Consistent marginals for a spin-½ chain with XXZ, ZXX, XX, XZ and ZX terms

Each site n ∈ ℤ has a spin ½, with Pauli matrices Xₙ, Yₙ, Zₙ, and

H = Σₙ [−XₙXₙ₊₁Zₙ₊₂ − ZₙXₙ₊₁Xₙ₊₂ + 0.5 XₙXₙ₊₁ + 0.75 (XₙZₙ₊₁ + ZₙXₙ₊₁)].

Bound the ground-state energy per site, e, by requiring a cluster's density matrix to look translation invariant.

Gaps and percentages come from the printed, rounded numbers, unless stated otherwise.

On sites 1, 2, 3, sharing each term equally among its copies gives

K = −X₁X₂Z₃ − Z₁X₂X₃ + (1/4) (X₁X₂ + X₂X₃) + (3/8) (X₁Z₂ + X₂Z₃ + Z₁X₂ + Z₂X₃),

whose translates add up to H. The lowest of the 8 levels of K is −2.5378. So e ≥ −2.538 (bounds are verified and rounded outwards). Averaged over translations, the true state has the same reduced density matrix (marginal) on sites 1, 2 and on 2, 3, and minimizing ⟨K⟩ under that condition raises the bound to −2.390. To see what matters, each row below requires one more operator to have the same mean on all its copies in the cluster. Each was picked for its gain and simplicity, from up to 13 tried at that step.

operator | copies' means in the previous optimal density matrix | e ≥ | part of the full gain so far
Xₙ | −0.54, 0.55, −0.54 | −2.406 | 89%
Zₙ | −0.07, 0.07, −0.07 | −2.390 | 100%

The multipliers of these conditions add terms that cancel between translates. Rounded, they give the certificate

K′ = −X₁X₂Z₃ − Z₁X₂X₃ + 0.25 X₁X₂ + 0.25 X₂X₃ + 0.375 X₁Z₂ + 0.375 X₂Z₃ + 0.375 Z₁X₂ + 0.375 Z₂X₃ − 0.1 X₁ + 0.2 X₂ − 0.1 X₃ − 0.1 Z₁ + 0.2 Z₂ − 0.1 Z₃.

The lowest of the 8 levels of K′ is −2.3942. So e ≥ −2.395. The last row's −2.390 uses the multipliers before rounding, in a separate certificate.

On sites 1…4, equal shares give −1.884, and equal marginals on 1, 2, 3 and on 2, 3, 4 give −1.738.

operator | copies' means in the previous optimal density matrix | e ≥ | part of the full gain so far | lost if only this row is dropped (from unrounded values)
YₙYₙ₊₁ | 0.44, 0.75, 0.44 | −1.858 | 18% | 24%
Zₙ | 0.61, 0.12, 0.12, 0.61 | −1.819 | 45% | 44%
XₙXₙ₊₁ | 0.12, −0.03, 0.12 | −1.803 | 55% | 16%
ZₙZₙ₊₁ | 0.06, −0.15, 0.06 | −1.792 | 63% | 3%
ZₙXₙ₊₂ | −0.36, −0.18 | −1.789 | 65% | 8%
Xₙ | −0.37, −0.34, −0.47, −0.33 | −1.780 | 71% | 6%

Rounded, the multipliers of these conditions give

K″ = −0.5 X₁X₂Z₃ − 0.5 X₂X₃Z₄ − 0.5 Z₁X₂X₃ − 0.5 Z₂X₃X₄ + 0.37 X₁X₂ − 0.21 X₂X₃ + 0.34 X₃X₄ + 0.25 X₁Z₂ + 0.25 X₂Z₃ + 0.25 X₃Z₄ + 0.25 Z₁X₂ + 0.25 Z₂X₃ + 0.25 Z₃X₄ − 0.11 Y₁Y₂ + 0.21 Y₂Y₃ − 0.1 Y₃Y₄ + 0.19 Z₁ − 0.17 Z₂ − 0.14 Z₃ + 0.12 Z₄ + 0.01 Z₁Z₂ − 0.06 Z₂Z₃ + 0.05 Z₃Z₄ − 0.11 Z₁X₃ + 0.11 Z₂X₄ + 0.05 X₁ + 0.06 X₂ − 0.15 X₃ + 0.04 X₄.

The lowest of the 16 levels of K″ is −1.7864. So e ≥ −1.787. The last row's −1.780 uses the multipliers before rounding, and the full −1.738 uses all the conditions, in separate certificates.

Matrix-product states of bond dimension χ give e ≤ −1.541 (χ = 2), −1.585 (χ = 4) and −1.596 (χ = 8 to 32). The best product state found has −1.399, so the correlation energy is about 0.197. The table's three lower bounds impose no condition, equal means for the terms of H, and equal marginals. The gap from the third to −1.596 is given relative to the correlation energy.

cluster | states | no condition | terms of H | marginals | gap | time
1, 2, 3 | 8 | −2.538 | −2.527 | −2.390 | 403% | 0.4 s
1…4 | 16 | −1.884 | −1.830 | −1.738 | 72% | 0.02 s
1…5 | 32 | −1.877 | −1.735 | −1.697 | 51% | 0.03 s
1…6 | 64 | −1.814 | −1.683 | −1.647 | 26% | 0.1 s
1…7 | 128 | −1.731 | −1.648 | −1.625 | 15% | 3 s

Hence −1.625 ≤ e ≤ −1.596. The lower bound comes from the marginals on sites 1…7, by a separate certificate that is not printed. On sites 1…7, operators outside H close 44% of the gap left at −1.648.

uncertified mean | optimum on 3 spins | on 7 | trial state
XₙXₙ₊₁Zₙ₊₂ | 0.892 | 0.443 | 0.429
ZₙXₙ₊₁Xₙ₊₂ | 0.892 | 0.443 | 0.429
XₙXₙ₊₁ | 0.019 | 0.061 | 0.152
XₙZₙ₊₁ | −0.411 | −0.512 | −0.543
ZₙXₙ₊₁ | −0.411 | −0.512 | −0.543
Xₙ | −0.374 | −0.436 | −0.507
Zₙ | 0.021 | 0.211 | 0.319

The optimum has entropy under 0.01 bits on sites 1, 2, 3 but 0.90 on 1, 2, a drop that no translation-invariant state can have. On 1…7 the drop is 0.34 bits.

With coefficient g on O = ZₙXₙ₊₁, equal marginals within sites 1…6 and freshly optimized trial states with χ ≤ 16 give:

g | e ≥ | e ≤ | product state | gap | ⟨O⟩ at the optimum | in the trial state
0.375 | −1.487 | −1.405 | −1.285 | 68% | −0.381 | −0.452
0.75 | −1.647 | −1.596 | −1.399 | 26% | −0.466 | −0.543
1.125 | −1.836 | −1.806 | −1.533 | 11% | −0.536 | −0.571
1.5 | −2.044 | −2.023 | −1.682 | 6.2% | −0.569 | −0.587
2.25 | −2.483 | −2.470 | −2.007 | 2.8% | −0.598 | −0.603